The mixture A₁₀B₂ in a three-dimensional trap, with Gaussian forces

Ten bosons A of mass 4 and two bosons B of mass 1 move in ℝ³, each with p²/2m + ½mx² (ħ = ω = 1). A pair at distance r has V = 0 for AA, V = −exp(−r²) for AB and V = exp(−r²) for BB. E is the ground-state energy.

Bounds, including those on the pairs' levels, are rounded outwards (lower ones down, upper ones up). The gap and percentages come from the printed numbers.

The total mass is 40 + 2 = 42. Post's identity makes H − 3/2 a sum of pair terms ½wp² + ½kr² + V, with k = mm′/42 and w = (m + m′)²/(42mm′). Bazley's projection certifies their levels.
pair | number | k | w | √(wk) | first order | level ≥
AA | 45 | 8/21 | 2/21 | 0.19048 | 0.2857 + 0 | 0.2857
AB | 20 | 2/21 | 25/168 | 0.11905 | 0.1786 − 0.2963 | −0.3002
BB | 1 | 1/42 | 2/21 | 0.04762 | 0.0714 + 0.1925 | 0.1299
So E ≥ 1.5 + 45 × 0.2857 − 20 × 0.3002 + 0.1299 = 8.4824.

The internal kinetic energy of A₁₀ and B₂ can be reshared, since any normalized mix of pᵢ − P/N, pⱼ − P′/N′ and two species' relative momentum is conjugate to r, with P and P′ their total momenta. A share s from N bosons of total mass M gives like pairs w = 4s/M, and n unlike pairs √w = Σ√(s(N − 1)²/Mn) + √((M + M′)²/42MM′n). A gives 0.727 (was 20/21) to AA and 0.273 (was 1/21) to AB; B gives 0.994 (was 20/21) to AB and 0.006 (was 1/21) to BB (0.36 s to optimize).
pair | w, rounded down | √(wk) | first order | level ≥
AA | 0.727 × 1/10 ≥ 0.072700 | 0.1664 | 0.2496 + 0 | 0.2496
AB | [√(0.273 × 81/800) + √(0.994 × 1/40) + √(21/800)]² ≥ 0.23611 | 0.14996 | 0.2249 − 0.2421 | −0.1643
BB | 0.006 × 2 ≥ 0.012000 | 0.01690 | 0.0254 + 0.4472 | 0.0888
Now E ≥ 1.5 + 45 × 0.2496 − 20 × 0.1643 + 0.0888 = 9.5348.

From above take exp(−½Σar²), with a = 0.41 for AA, 0.26 for AB and −0.052 for BB. A pair has ⟨r²⟩ = (3/2)R and ⟨exp(−r²)⟩ = (1 + R)^(−3/2), where R is its resistance in a network of conductances a. Modes within A have stiffness 10 × 0.41 + 2 × 0.26 = 4.62 and within B have stiffness 10 × 0.26 − 2 × 0.052 = 2.496. Energies are rounded up.
pair | R | (3/4)a(1/m + 1/m′) | (3/4)kR | ⟨V⟩ | all such pairs
AA | 2/4.62 ≈ 0.4329 | 0.15375 | 0.12369 | 0 | 12.48480
AB | (9/10)/4.62 + (1/2)/2.496 + 1/5.200 ≈ 0.58743 | 0.24375 | 0.04196 | −0.49998 | −4.28540
BB | 2/2.496 ≈ 0.80128 | −0.07800 | 0.01431 | 0.41365 | 0.34996
With the centre of mass, E ≤ 10.0494.

So 9.5348 ≤ E ≤ 10.0494. The gap 0.5146 is 4.9% of the trial state's Σ|⟨V⟩| = 10.4, and resharing closed 67% of Post's. Gaussians of the unrounded widths overshoot the reshared levels by totals of 0.0019 for AA, 0.1546 for AB and 0.3504 for BB, leaving 0.0077 for the trial state's extra kinetic energy and rounding. Attraction wins, as E is below the free 18.

Changing only AB gives:
V for AB | A's share to AB | Post | reshared | upper
exp(−r²) | 0.026 | 21.084 | 21.105 | 22.122
−0.5 exp(−r²) | 0.147 | 14.054 | 14.322 | 14.670
−2 exp(−r²) | 0.477 | −4.918 | −1.729 | −1.052